Moment hierarchy for the spin-1/2 Heisenberg model on a modulated hyperkagome lattice, J = (0.5, 0.2, −1)

Spins 1/2 sit on an infinite hyperkagome lattice with a periodic pattern of couplings. Its 3D cell has six sites (A1, A2, B1 to B4), and B4(0,0,−1) is B4 shifted by (0,0,−1) cells. Each cell's twelve bonds form three symmetry classes:
class 1, J₁ = 0.5: A1–B2, A1–B4(0,0,−1), A2–B1, A2–B3 (making three-site paths)
class 2, J₂ = 0.2: A1–B1, A1–B3(−1,0,−1), A2–B2(0,−1,0), A2–B4 (making three-site paths)
class 3, J₃ = −1: B1–B2, B1–B4, B2–B3(0,1,0), B3–B4(1,0,0) (making chains)
H = Σ J Sᵢ·Sⱼ counts each bond once, with ħ = 1. Bound the ground-state energy per site, e.

Bounds and proved ranges are rounded outwards (lower ends down, upper ends up), and a tiny safety margin can shift even round values. Gaps and percentages come from the printed numbers.

Let c₁, c₂, c₃ be the means of ⟨S·S⟩ over each class. Then e = (1/3)c₁ + (2/15)c₂ − (2/3)c₃. Squares give a first bound. Their four-spin terms cancel by S×S = iS, and an unbonded pair is given its extreme S·S.
Let S be A1's spin, and L₁ the sum over B2, B4(0,0,−1) and L₂ the sum over B1, B3(−1,0,−1). For U = −2.2 S − 0.5 L₁ − 0.2 L₂ + iS×(L₁ + 0.3 L₂) and V = 1.1 + S·(L₁ + 0.3 L₂),
  0 ≤ U†·U + V² = 4.84 + 6.8 S·L₁ + 2.65 S·L₂ + L₁² + 0.65 L₁·L₂ + 0.1075 L₂².
On average S·L₁ = 2c₁, S·L₂ = 2c₂, L₁² ≤ 2, L₁·L₂ ≤ 0.5 + 2c₃ and L₂² ≤ 2, so 13.6 c₁ + 5.3 c₂ + 1.3 c₃ ≥ −7.38.
Multiplying by 0.02451 gives e ≥ −0.18089 + R, with the remainder R = −0.000003 c₁ + 0.00344 c₂ − 0.69853 c₃ (rounded away from zero). Since c₁ ≤ 1/4, c₂ ≥ −3/4 and c₃ ≤ 1/4, R ≥ −0.17722. So e ≥ −0.3582.

Any state bounds e from above. These repeat a unit along the given cell vectors, perhaps with commuting or disjoint gates on top, so that interval arithmetic can evaluate them on the infinite lattice.
optimized unit | repeated by | e ≤
six unentangled spins | (1,0,0) (0,1,0) (0,0,1) | −0.2833
six spins with 12 commuting gates exp(−iθSᶻSᶻ), one a bond, in local axes | (1,0,0) (0,1,0) (0,0,1) | −0.3184
one 12-site cluster | (1,1,0) (1,0,1) (0,1,1) | −0.3147
one 12-site cluster joined by two 4-site gates | (1,1,0) (1,0,1) (0,1,1) | −0.3190

The matrix ⟨P†Q⟩ over any list of operators is positive semidefinite in every state. A ground state averaged over symmetries keeps its energy, so entries can be equated under translations and 4 point operations, and many vanish or coincide by spin symmetries and time reversal. Optimizing over the remaining entries, or moments, is a semidefinite program, whose dual certificate is verified in interval arithmetic. Lists are centred on A1 and B1, with 1 included, and reach is the sum of an operator's sites' distances from the centre, in bonds. For example, with A1, B2, B1 as sites 0 to 2, the matrix's real part, summed over components, includes
P \ Q | S₀ | S₁ | S₂ | iS₀×S₁ | iS₀×S₂
S₀ | 3/4 | c₁ | c₂ | −c₁ | −c₂
S₁ | c₁ | 3/4 | c₃ | c₁ | 0
S₂ | c₂ | c₃ | 3/4 | 0 | c₂
iS₀×S₁ | −c₁ | c₁ | 0 | 3/8 − (1/2)c₁ | (1/2)c₃
iS₀×S₂ | −c₂ | 0 | c₂ | (1/2)c₃ | 3/8 − (1/2)c₂

rung | operators added (how many at each centre) | moments | e ≥ | relative gap to −0.3190 | uncertified c₁, c₂, c₃ | seconds
1 | Sᵢ to reach 1 (5+5) | 10 | −0.8501 | 166% | −0.75, −0.75, 0.75 | <0.1
2 | Sᵢ to reach 3 (29+29) | 144 | −0.8501 | 166% | −0.75, −0.75, 0.75 | <0.1
3 | Sᵢ·Sⱼ on bonds to reach 4 (18+18) | 236 | −0.3696 | 16% | −0.48, −0.36, 0.24 | <0.1
4 | Sᵢ×Sⱼ on bonds to reach 4 (18+18) | 420 | −0.3402 | 6.6% | −0.42, −0.31, 0.24 | 0.1
5 | rank-2 SᵢSⱼ on bonds to reach 4 (18+18) | 420 | −0.3402 | 6.6% | −0.42, −0.31, 0.24 | 0.1
6 | products of spins two steps apart to reach 2 (36+36) | 780 | −0.3333 | 4.5% | −0.41, −0.29, 0.23 | 0.3
7 | three-spin products to reach 3 (56+56) | 1284 | −0.3299 | 3.4% | −0.40, −0.29, 0.23 | 1
8 | Sᵢ·Sⱼ on bonds to reach 6 (42+42); Sᵢ×Sⱼ on bonds to reach 7 (74+74); rank-2 SᵢSⱼ on bonds to reach 6 (42+42) | 4078 | −0.3286 | 3.0% | −0.40, −0.29, 0.23 | 19
Rank 2 is the symmetric traceless part of the tensor product, and pairs two steps apart get all three products. Three-spin products live on connected triples, as Sᵢ(Sⱼ·Sₖ) and Sᵢ·(Sⱼ×Sₖ). The levels of a three-arm star require 2c₁ + c₂ ≥ −1.25, but rungs 1, 2 and 3 have −2.25, −2.25 and −1.32. Rung 4 has −1.15.

Starting from rung 7's −0.3299, each group of operators is either dropped or extended by one shell, and the extensions' gains were used to choose rung 8:
operators | e ≥ if dropped | next reach (how many) | moments | e ≥ if extended
Sᵢ | −0.3313 | 4 (61+61) | 2425 | −0.3296
Sᵢ·Sⱼ on bonds | −0.3300 | 5 (34+34) | 1616 | −0.3298
Sᵢ×Sⱼ on bonds | −0.3319 | 5 (34+34) | 1948 | −0.3291
rank-2 SᵢSⱼ on bonds | −0.3299 | 5 (34+34) | 2280 | −0.3299
products of spins two steps apart | −0.3310 | 3 (60+60) | 1722 | −0.3298
three-spin products | −0.3333 | 4 (88+88) | 2846 | −0.3295
Dropping three-spin products costs most, 0.0034 or 31% of that rung's gap. Of the extensions that were run, that of Sᵢ×Sⱼ on bonds gains most, 0.0008 or 7.3% of that rung's gap. Adding Sᵢ·Sⱼ on bonds gained 0.4805 at first, but only 0.0001 of that is lost by dropping them now.

Rung 8 raises the −0.3582 worked out above to −0.3286, with a separate certificate that isn't printed. So −0.3286 ≤ e ≤ −0.3190, which is 0.0357 to 0.0453 below the unentangled state's −0.2833. Quantum Monte Carlo on 1296 sites at temperature 1/40 gives an uncertified −0.3252 ± 0.0001, 35% of the way from the lower bound to the upper. Minimizing and maximizing a mean under rung 7 and e ≤ −0.3190 bounds it too.
symmetry-averaged mean | rung 8, uncertified | best trial state | proved range
c₁ | −0.402 | −0.395 | −0.461 to −0.324
c₂ | −0.289 | −0.263 | −0.376 to −0.194
c₃ | 0.234 | 0.228 | ≥ 0.204
S·S on A1–A2 (2 steps) | 0.189 | not run | 0.063 to 0.245
S·S on A1–B4 (2 steps) | −0.214 | not run | −0.321 to −0.075
S·S on A1–B3 (3 steps) | −0.189 | not run | −0.356 to 0.067
S·S on A1–B1(0,1,0) (3 steps) | −0.190 | not run | not run
S·S on A1–A1(1,0,0) (4 steps) | 0.164 | not run | not run

At other values of J₁, rung 7 and a state with commuting gates, its repeating unit and angles chosen afresh for each row, give these bounds, beside the rung's uncertified means:
J₁ | e ≥ | e ≤ | relative gap | c₁ | c₂ | c₃ | S·S on A1–A2
−0.1 | −0.1954 | −0.1901 | 2.8% | −0.24 | −0.39 | 0.24 | 0.19
0.1 | −0.2325 | −0.2261 | 2.8% | −0.31 | −0.36 | 0.24 | 0.21
0.3 | −0.2783 | −0.2695 | 3.3% | −0.37 | −0.33 | 0.24 | 0.20
0.7 | −0.3855 | −0.3713 | 3.8% | −0.43 | −0.26 | 0.23 | 0.17
0.9 | −0.4436 | −0.4269 | 3.9% | −0.44 | −0.24 | 0.22 | 0.16
1.3 | −0.5649 | −0.5434 | 4.0% | −0.46 | −0.20 | 0.20 | 0.14